Cutting a ring of 9 sites into fragments: lower bounds in the attractive Hubbard model

The nine sites have one orbital each, and the nine bonds are 1–2–…–9 and 1–9. The Hamiltonian is H = −t Σ hᵢⱼ + U Σ nᵢ↑nᵢ↓, where hᵢⱼ = Σσ (c†ᵢσ cⱼσ + h.c.) hops along a bond. Here t = −1 and U = −6, so energies are in units of |t|.

We bound E₀, the lowest energy of this finite lattice model with six electrons, using interacting pieces of at most four sites.

Bounds are rounded outwards (lower ones down, upper ones up, after a tiny safety margin that can shift even round values). Gaps and percentages come from the printed numbers.

From above, the best determinant found gives −20.026 and a Lanczos vector of spin 0 over 7056 determinants gives E₀ ≤ −21.231, with a hopping energy of −5.91. For a lower bound, put xᵢ = nᵢ − 1 and qᵢ = xᵢ²/2. Since Σxᵢ = −3, the on-site terms equal −6Σqᵢ + 9, and any multiple μ(Σxᵢ + 3) can be subtracted. If H is cut into pieces, E₀ is at least the sum of their lowest eigenvalues, each taken over all electron numbers N and spins S (Anderson's bound).

Start with the bonds. Each term is shared equally among those of the nine pieces that contain it. Here μ = −1.2, which leaves a constant of 12.6. Like pieces share a row.

piece | how many | N, S | energy ≥
h₁₂ − 3(q₁ + q₂) + 0.6(x₁ + x₂) | 9 | 0, 0 | −4.201

So E₀ ≥ 12.6 − 9×4.201 = −25.209.

The next table tunes the shares, then adds a free-electron piece that spans the whole graph (its minimum is −Σ|one-electron levels|), and then lets overlapping pieces trade terms Sᵢ·Sⱼ, xᵢxⱼ and longer hops that cancel in the sum. Each entry has its own tuned μ.

pieces | how many | sites in each | equal | tuned | free piece | trades | gap/hopping energy | seconds
bonds | 9 | 2 | −24.001 | −24.001 | −24.000 | −24.000 | 47% | 0.09
stars (a site and its neighbours) | 9 | 3 | −23.563 | −22.393 | −22.393 | −22.232 | 17% | 0.1
connected sets of four | 9 | 4 | −22.391 | −21.566 | −21.566 | −21.557 | 5.5% | 0.2

For the connected sets of four, the three steps remove 71%, 0% and 1% of the equal shares' gap.

Here is a whole certificate on the connected sets of four, with the shares from the column “tuned” rounded. Here μ = −0.4, which leaves a constant of 10.2. Copies are images under the symmetries of H. A piece's slack is its mean in the symmetry-averaged trial state less its bound.

piece | copies | N, S | energy ≥ | slack
0.26(h₁₂ + h₃₄) + 0.48h₂₃ − 0.1(q₁ + q₄) − 2.9(q₂ + q₃) + 0.04(x₁ + x₄) + 0.16(x₂ + x₃) | 9 | 4, 0 | −3.535 | 0.043

So E₀ ≥ 10.2 − 9×3.535 = −21.615. The best entry in the table of all the cuts gives −21.557 ≤ E₀ ≤ −21.231.